Weighted clusters for a compass-type model on the J₁–J₂–J₃ square lattice, K = (−1, −0.5, −1)

Spins 1/2 with Pauli matrices σ = (X, Y, Z) sit on the infinite J₁–J₂–J₃ square lattice. Its 2D cell has one site (A), and A(1,0) is A shifted by (1,0) cells. Each cell's six bonds form three symmetry classes:
class 1, K₁ = −1: x-bond A–A(1,0); y-bond A–A(0,1) (first neighbours, making a connected net)
class 2, K₂ = −0.5: x-bond A–A(1,−1); y-bond A–A(1,1) (second neighbours, making separate nets)
class 3, K₃ = −1: z-bonds A–A(2,0), A–A(0,2) (third neighbours, making separate nets)
H = Σ K σᵞᵢσᵞⱼ counts each bond once. Here γ is the bond's own axis. Bound the ground-state energy per site, e.

Bounds are rounded outwards (lower ones down, upper ones up). Unless stated otherwise, gaps and percentages come from the printed numbers.

Let k₁, k₂, k₃ be the means of ⟨σᵞσᵞ⟩ over each class. Then e = −2k₁ − k₂ − 2k₃. A symmetry that permutes the bonds' axes permutes X, Y and Z with them, by a rotation that includes time reversal if the permutation is odd. A site's half of its bonds splits by axis into anticommuting sums, with norms (1.5, 1.5, 2) at A. Their squares add, so e ≥ −√(1.5² + 1.5² + 2²) ≥ −2.9155.

Any state bounds e from above. These repeat a unit along the given cell vectors, perhaps with commuting or disjoint gates on top, so that interval arithmetic can evaluate them on the infinite lattice.
optimized unit | repeated by | e ≤
one unentangled spin | (1,0) (0,1) | −2 + 10⁻⁶
one spin with 6 commuting gates exp(−iθSᶻSᶻ), one a bond, in local axes | (1,0) (0,1) | −2.1404
one 16-site cluster | (4,0) (0,4) | −2.1147
one 16-site cluster joined by four 4-site gates | (4,0) (1,4) | −2.1425

For Anderson's cluster bound, spread one cell's total couplings, −2 for k₁, −1 for k₂ and −2 for k₃, over the matching terms in a cluster, to make an operator W. Averaged over its symmetry copies, ⟨W⟩ = e in the ground state, so e ≥ λ for its lowest eigenvalue λ. The weights can be tuned, and other terms added with weights that cancel over equivalent places, since neither changes that average. These are five of 38 clusters tried with tuned weights, each the best trade-off of bound and simplicity in its size range, except III, picked as a weaker contrast:
I, a class-2 bond with four of its 16 neighbours: A, A(1,−1), A(1,0), A(0,−1), A(0,1), A(1,−2)
II, A with seven of its twelve neighbours: A, A(−1,0), A(0,−1), A(0,1), A(1,0), A(−1,−1), A(−1,1), A(1,−1)
III, a tetrahedron with four of its 21 neighbours: A, A(2,0), A(1,1), A(1,−1), A(0,1), A(0,−1), A(2,1), A(2,−1)
IV, a triangle with eight of its 20 neighbours: A, A(1,0), A(−1,0), A(0,1), A(0,−1), A(1,−1), A(−1,1), A(1,1), A(−1,−1), A(0,2), A(0,−2)
V, A with its twelve neighbours: A, A(1,0), A(−1,0), A(0,1), A(0,−1), A(1,1), A(1,−1), A(−1,1), A(−1,−1), A(2,0), A(−2,0), A(0,2), A(0,−2)

The table has certified lower bounds on e, with the number of free weights in brackets. The gap is from a row's best bound to the best trial state's energy, relative to that energy's magnitude, 2.1425.
cluster | sites | bonds by class | equal weights | tuned weights | added pair terms | added four-site terms | gap | seconds
I | 6 | 6+4+2 | −2.7825 | −2.6283 (4) | −2.5775 (12) | −2.5532 (24) | 19% | 0.2
II | 8 | 10+7+4 | −2.5021 | −2.4332 (18) | −2.4041 (66) | not run | 12% | 0.8
III | 8 | 8+4+6 | −2.6166 | −2.5568 (2) | −2.4667 (6) | −2.4535 (12) | 15% | 0.4
IV | 11 | 14+12+8 | −2.3664 | −2.3137 (15) | −2.2881 (60) | not run | 6.8% | 7
V | 13 | 16+16+10 | −2.3386 | −2.2851 (8) | −2.2485 (33) | not run | 4.9% | 22
On V, tuned weights close 27% of the gap from −2.3386 and added pair terms 19%.

Number the sites of V from 1 to 13. Each row's terms share its weight evenly.
for | terms | equal weight | mean in a ground state of that W | tuned weight
k₁ | 1–2, 1–3, 1–4, 1–5 | −0.5 | 0.182 | −0.66
k₁ | 2–6, 3–9, 4–8, 5–7 | −0.5 | 0.302 | −0.46
k₁ | 2–7, 3–8, 4–6, 5–9 | −0.5 | 0.322 | −0.44
k₁ | 2–10, 3–11, 4–12, 5–13 | −0.5 | 0.383 | −0.44
k₂ | 1–6, 1–7, 1–8, 1–9 | −0.25 | 0.091 | −0.34
k₂ | 2–4, 2–5, 3–4, 3–5 | −0.25 | 0.277 | −0.38
k₂ | 6–10, 7–13, 8–12, 9–11 | −0.25 | 0.198 | −0.12
k₂ | 6–12, 7–10, 8–11, 9–13 | −0.25 | 0.164 | −0.16
k₃ | 1–10, 1–11, 1–12, 1–13 | −0.8 | 0.835 | −0.56
k₃ | 2–3, 4–5 | −0.4 | 0.651 | −1.01
k₃ | 6–7, 6–8, 7–9, 8–9 | −0.8 | 0.792 | −0.43
Equal weights let k₁ be 0.182 on 1–2 but 0.383 on the equivalent 2–10. Tuning gives these two terms the weights −0.17 and −0.11, and both means become 0.266 in a mixture of the tuned W's lowest states. With these rounded weights, interval Cholesky factorization proves W ≥ −2.2852, so e ≥ −2.2852. The table's −2.2851 comes from a separate certificate, with the weights tuned to seven decimals.

That optimum still tells apart operators that the lattice makes equivalent. Added terms equalize the sets (a), (b) and (c) in turn, each the best of up to four tried, using six of the 25 further free weights.
set | added terms | mean just before its turn | weight
(a) | X₁X₁₀, X₁X₁₁, Y₁Y₁₂, Y₁Y₁₃ | 0.135 | −0.07
(a) | X₂X₃, Y₄Y₅ | 0.420 | 0.09
(a) | X₆X₈, X₇X₉, Y₆Y₇, Y₈Y₉ | 0.246 | −0.02
(b) | Z₁Z₂, Z₁Z₄, Z₁Z₃, Z₁Z₅ | −0.436 | 0.13
(b) | Z₂Z₆, Z₅Z₇, Z₄Z₈, Z₃Z₉ | −0.651 | 0.04
(b) | Z₃Z₈, Z₄Z₆, Z₂Z₇, Z₅Z₉ | −0.642 | −0.05
(b) | Z₂Z₁₀, Z₄Z₁₂, Z₃Z₁₁, Z₅Z₁₃ | −0.491 | −0.12
(c) | Z₇Z₈, Z₆Z₉ | 0.796 | −0.32
(c) | Z₁₁Z₁₂, Z₁₁Z₁₃, Z₁₀Z₁₂, Z₁₀Z₁₃ | 0.877 | 0.32
The eleven earlier weights are now −1.1, −0.34, −0.34, −0.22, −0.58, −0.09, −0.14, −0.19, −1.22, −0.54, −0.24. With this rounding, W ≥ −2.2536, so e ≥ −2.2536, a gain of 0.0316. With unrounded weights, the three steps bring 37.7%, 15.6% and 46.7% of the gain. The table's −2.2485 comes from a separate certificate, with all 33 free weights tuned to seven decimals.

The best lower bound is the table's entry for V with added pair terms, whose certificate isn't printed. So −2.2485 ≤ e ≤ −2.1425, which is 0.1425 to 0.2485 below the unentangled state's −2. Diagonalizing 16 sites with periods (3,2) (2,−4) gives an uncertified −2.1682.
uncertified mean | optimum of cluster V | best trial state | difference × coefficient in e
k₁ | 0.2281 | 0.1210 | 0.2142
k₂ | 0.1434 | 0.0527 | 0.0907
k₃ | 0.8244 | 0.9240 | −0.1992
The last column adds up to 0.1057, which differs from cluster V's gap of 0.1060 owing to rounding.

Retuning cluster IV, without added terms, at other values of K₂ gives these bounds, beside its uncertified means:
K₂ | e ≥ | k₁ | k₂ | k₃
−1.1 | −2.6923 | 0.42 | 0.46 | 0.43
−0.9 | −2.5242 | 0.37 | 0.37 | 0.56
−0.7 | −2.3986 | 0.32 | 0.26 | 0.70
−0.3 | −2.2613 | 0.28 | 0.09 | 0.82
−0.1 | −2.2408 | 0.28 | 0.02 | 0.84
0.3 | −2.2613 | 0.28 | −0.09 | 0.82
Used as a trial state at another K₂, the original ground state has energy e + (2k₂)(K₂ + 0.5), which can't be below that row's bound. Since e ≤ −2.1425, K₂ = 0.3 gives k₂ ≥ (−2.2613 + 2.1425)/1.6 ≥ −0.075 and K₂ = −1.1 gives k₂ ≤ (−2.6923 + 2.1425)/(−1.2) ≤ 0.459.